Bottom of the lowest band, from local energies, in a square lattice with plane group p4

A particle in the infinite continuum has H = −∇² + V, where

V = −0.2 C₁ − 0.1 C₂ + 0.1 C₃
C₁ = cos x + cos y
C₂ = cos(2x + y) + cos(x − 2y)
C₃ = cos(2x − y) + cos(x + 2y)

Lengths are in units of a/2π and energies of (2πħ/a)²/2m, for a square of side a. Reciprocal vectors G = (h, j) have integer entries, and |G|² = h² + j². Bound the least energy E₀, which is measured from V's mean.

Bounds are rounded outwards (lower ones down, upper ones up). Percentages come from the printed numbers.

Term by term V ≥ −(0.2×2 + 0.1×2 + 0.1×2) = −0.8, and subdividing the cell proves V ≥ v = −0.401. To improve on E₀ ≥ −0.401, write H = (∇ + ∇S)†·(∇ + ∇S) + ε, with S real and periodic. Here ε = V + ∇²S − |∇S|² is the local energy of exp(−S). The first term is nonnegative and annihilates exp(−S), so min ε ≤ E₀ ≤ max ε (Barta).

Build S from C₁, C₂ and C₃. Each symmetrized wave C below has −∇²C = tC, so its coefficient in ∇Cᵢ·∇Cⱼ is that in CᵢCⱼ times (tᵢ + tⱼ − t)/2.

wave | t | size at most
C₁ | 1 | 2
C₂ | 5 | 2
C₃ | 5 | 2
C₄ = cos x cos y | 2 | 1
C₅ = cos 2x + cos 2y | 4 | 2
C₆ = cos 2x cos 2y | 8 | 1
C₇ = cos(3x + y) + cos(x − 3y) | 10 | 2
C₈ = cos(3x − y) + cos(x + 3y) | 10 | 2
C₉ = cos 4x + cos 4y | 16 | 2
C₁₀ = cos 3x cos 3y | 18 | 1
C₁₁ = cos(4x + 2y) + cos(2x − 4y) | 20 | 2
C₁₂ = cos(4x − 2y) + cos(2x + 4y) | 20 | 2

C₁² = 1 + 2 C₄ + (1/2) C₅, so |∇C₁|² = 1 − (1/2) C₅
C₁C₂ = C₄ + (1/2) C₅ + C₆ + (1/2) C₇, so ∇C₁·∇C₂ = 2 C₄ + (1/2) C₅ − C₆ − C₇
C₁C₃ = C₄ + (1/2) C₅ + C₆ + (1/2) C₈, so ∇C₁·∇C₃ = 2 C₄ + (1/2) C₅ − C₆ − C₈
C₂² = 1 + C₈ + (1/2) C₁₁, so |∇C₂|² = 5 − (5/2) C₁₁
C₂C₃ = C₄ + (1/2) C₅ + (1/2) C₉ + C₁₀, so ∇C₂·∇C₃ = 4 C₄ + (3/2) C₅ − (3/2) C₉ − 4 C₁₀
C₃² = 1 + C₇ + (1/2) C₁₂, so |∇C₃|² = 5 − (5/2) C₁₂

For S = s₁C₁ + s₂C₂ + s₃C₃, ε has mean −s₁² − 5 s₂² − 5 s₃², and its terms include C₁ times −0.2 − s₁, C₂ times −0.1 − 5 s₂ and C₃ times 0.1 − 5 s₃.

The coefficients −0.2, −0.02 and 0.02 would make ∇²S cancel V. Taking just that, S = −0.2 C₁ − 0.02 C₂ + 0.02 C₃ gives
ε = −0.044 + 0.0032 C₄ + 0.0212 C₅ + 0.008 C₇ − 0.008 C₈ − 0.0012 C₉ − 0.0032 C₁₀ + 0.001 C₁₁ + 0.001 C₁₂.
The waves add up to at most 0.08720 in size, so E₀ ≥ −0.1312.

Tuned for the true minimum, S = −0.17 C₁ − 0.018 C₂ + 0.019 C₃ gives
ε = −0.032325 − 0.03 C₁ − 0.01 C₂ + 0.005 C₃ + 0.003416 C₄ + 0.015646 C₅ − 0.00034 C₆ + 0.00612 C₇ − 0.00646 C₈ − 0.001026 C₉ − 0.002736 C₁₀ + 0.00081 C₁₁ + 0.0009025 C₁₂.
At (0, 0), ε ≈ −0.0700, and subdivision proves −0.0772 ≤ ε ≤ 0.071 everywhere.

Since min ε is concave in S, it can be maximized numerically, and then proved by subdivision. The listed waves join S in order of their terms' sizes in the last ε above. The shortfall is measured from the upper end of −0.04308097 ≤ E₀ ≤ −0.04308096, which Ritz's method and a Schur complement give in 448 fully symmetric functions (the ground state is positive, so it has that symmetry).

waves in S | rounded coefficients of C₁, C₂, C₃ | E₀ ≥ | relative shortfall | time
C₁, C₂ and C₃ | −0.17, −0.018, 0.020 | −0.0756 | 75% | 34 ms
+ C₅, C₈ | −0.19, −0.019, 0.019 | −0.0550 | 28% | 61 ms
+ C₄, C₇, C₁₀ | −0.20, −0.020, 0.020 | −0.0485 | 13% | 82 ms
+ C₆, C₉, C₁₁, C₁₂ | −0.20, −0.020, 0.020 | −0.0462 | 7.2% | 89 ms
+ 12 more from the previous row's ε | −0.20, −0.020, 0.020 | −0.04325 | 0.39% | 0.2 s
+ 24 more from the previous row's ε | −0.20, −0.020, 0.020 | −0.0430823 | 0.0031% | 0.5 s

Second-order perturbation theory gives −0.2²×1/1 − 0.1²×1/5 − 0.1²×1/5 ≈ −0.04400, which is provably too low, by about 2.1% of |E₀|.

Scale V by λ, and compare the first row's bound and relative shortfall with those of the Schur complement on the 6 functions of least t, which lowers λV among the rest to a floor proved afresh for each λ. Barta's bounds use the unrounded coefficients.

λ | E₀ at most | floor of λV | rounded coefficients in S | Barta | Schur
1 | −0.04308096 | −0.401 | −0.17, −0.018, 0.020 | −0.0756 (75%) | −0.0430821 (0.0026%)
4 | −0.55598 | −1.61 | −0.48, −0.057, 0.063 | −0.704 (27%) | −0.55649 (0.092%)
16 | −4.088 | −6.41 | −1.0, −0.15, 0.15 | −4.31 (5.4%) | −4.137 (1.2%)

The Schur bound is the higher at each of these depths.